Casimir bounds for spins 1/2 on a pentagonal prism

All 10 sites have spin s = 1/2. H = Σ J Sᵢ·Sⱼ over 15 bonds:
J = 4 on 1–2, 1–5, 2–3, 3–4, 4–5, 6–7, 6–10, 7–8, 8–9, 9–10
J = 1 on 1–6, 2–7, 3–8, 4–9, 5–10
Bound E₀, the lowest of its 1024 energies, by splitting H into solvable pieces.

Bounds are rounded outwards (lower ones down, upper ones up). Gaps, the slack and its shares come from the printed numbers.

If H is a sum of pieces, E₀ is at least the sum of their lowest eigenvalues. S(A) sums the spins on the sites A, so S(A)² = Σ s(s+1) + 2Σ Sᵢ·Sⱼ. Two such spins of sizes a and b, coupled to c (written a ⊗ b → c), have S(A)·S(B) = [c(c+1) − a(a+1) − b(b+1)]/2. Images are under the 20 symmetries generated by (2 5)(3 4)(7 10)(8 9), (1 2 3 4 5)(6 7 8 9 10) and (1 6)(2 7)(3 8)(4 9)(5 10).

Minimizing each bond, E₀ ≥ −10×4×(1/2)×(1/2 + 1) − 5×(1/2)×(1/2 + 1) = −33.75. That would need S₁·S(2,5,6) = −3×0.75 = −2.25, below its minimum −1.25.

A star is a site with some of its neighbours. A linear program shares the couplings among stars:
  0.5 S₁·S(2,5,6) ≥ −0.5×(1/2)×(3/2 + 1) = −0.625 [10 images]
  1.5 S₁·S(2,5) ≥ −1.5×(1/2)×(1 + 1) = −1.5 [10 images]
Pairs in several pieces get their full J: 2×1.5 + 2×0.5 = 4 on 1–2; 2×0.5 = 1 on 1–6 (and pairs equivalent by symmetry). So E₀ ≥ −10×0.625 − 10×1.5 = −21.25. Bicliques such as S(1,7)·S(2,6) gain nothing.

S(A)², S(B)² and S(A)·S(B) commute, so mixed pieces are solvable too, bonded or not:
  (47/40) S(1…5)² ≥ (47/40)×(1/2)×(3/2) = 141/160; likewise S(6…10)²
  (1/2) S₁·S(2,5,6) + (1/12) S(2,5,6)² is least at 1/2 ⊗ 3/2 → 1: (1/2)×(−5/4) + (1/12)×(15/4) = −5/16 [10 images]
  −(13/10) S₁·S(3,4) + (13/40) S(3,4)² is least at 1/2 ⊗ 1 → 3/2: −(13/10)×(1/2) + (13/40)×2 = 0 [10 images]
  −(1/6) S₁·S(7,10) + (1/24) S(7,10)² is least at 1/2 ⊗ 1 → 3/2: −(1/6)×(1/2) + (1/24)×2 = 0 [10 images]
Pairs in several pieces get their full J: 47/20 + 13/20 + 2×1/2 = 4 on 1–2; 47/20 + 1/6 + 1/12 − 2×13/10 = 0 on 1–3; 2×1/2 = 1 on 1–6; 2×1/6 − 2×1/6 = 0 on 1–7 (and pairs equivalent by symmetry). Subtract the squares' s(s+1) terms, (259/12)×(3/4) = 259/16. So E₀ ≥ 2×141/160 − 10×5/16 − 259/16 = −351/20.

Any state's mean energy bounds E₀ from above. A collinear state with 2, 4, 5, 6, 8 down frustrates 4–5, 9–10 and gives −8×1 − 5×0.25 + 2×1 = −7.25. In a coupled state Sᵢ acts as gᵢS(A) (projection theorem), with g = 1 at first. Joining A to B adds the energy K times the product S(A)·S(B), where K = Σ J gᵢgⱼ over the bonds between them:
  Align S(1,4) to 1: g = 1/2.
  Align S(6,9) to 1: g = 1/2.
  S₂ with S₃, 1/2 ⊗ 1/2 → 0: product (0 − 0.75 − 0.75)/2 = −0.75, K = 4, energy −3.
  S(1,4) with S₅, 1 ⊗ 1/2 → 1/2: product (0.75 − 2 − 0.75)/2 = −1, K = 2×4×(1/2) = 4, energy −4; g scales by (2 − 1)/0.75 = 4/3 and −1/3.
  S(1,4,5) with S₁₀, 1/2 ⊗ 1/2 → 1: product (2 − 0.75 − 0.75)/2 = 0.25, K = 1×(−1/3) = −1/3, energy −1/12; g scales by 1/2 and 1/2.
  S₇ with S₈, 1/2 ⊗ 1/2 → 0: product (0 − 0.75 − 0.75)/2 = −0.75, K = 4, energy −3.
  S(1,4,5,10) with S(6,9), 1 ⊗ 1 → 0: product (0 − 2 − 2)/2 = −2, K = 2×1×(1/3)×(1/2) + 2×4×(1/2)×(1/2) = 7/3, energy −14/3.
So E₀ ≤ −2×3 − 4 − 1/12 − 14/3 = −14.75, with S = 0.

method | certified E₀ | relative gap to −16.336
15 bonds | ≥ −33.750 | 107%
+ 40 stars | ≥ −21.250 | 30%
+ 5 bicliques | ≥ −21.250 | 30%
32 pieces as above | ≥ −17.550 | 7.4%
SDP, ⟨O†O⟩ ≥ 0 for O linear in the spins (5 moments, <0.1 s) | ≥ −28.021 | 72%
SDP, O quadratic (51 moments, 0.1 s) | ≥ −16.710 | 2.3%
collinear | ≤ −7.250 | 56%
coupled | ≤ −14.750 | 9.7%
diagonalization (blocks ≤ 90, <0.1 s) | −16.337 to −16.336 | 0

Uncertified ⟨Sᵢ·Sⱼ⟩, averaged over images, in the ground state (coupled state in brackets): −0.369 (−0.350) on 1–2, −0.314 (−0.150) on 1–6. The last split's slack, −16.336 + 17.55 = 1.214, divides among its pieces by how far their means in that state (from unrounded correlations) exceed their minima:
piece | mean | minimum | share with images
−1.3 S₁·S(3,4) + 0.325 S(3,4)² | 0.0575 | 0 | 47%
0.5 S₁·S(2,5,6) + (1/12) S(2,5,6)² | −0.2707 | −0.3125 | 34%
−(1/6) S₁·S(7,10) + (1/24) S(7,10)² | 0.013 | 0 | 11%
1.175 S(1…5)² | 0.928 | 141/160 | 8%

Diagonalization finds S = 0 for the ground state. It puts other total spins, led by 1, above −15.330, so at least 1.006 higher.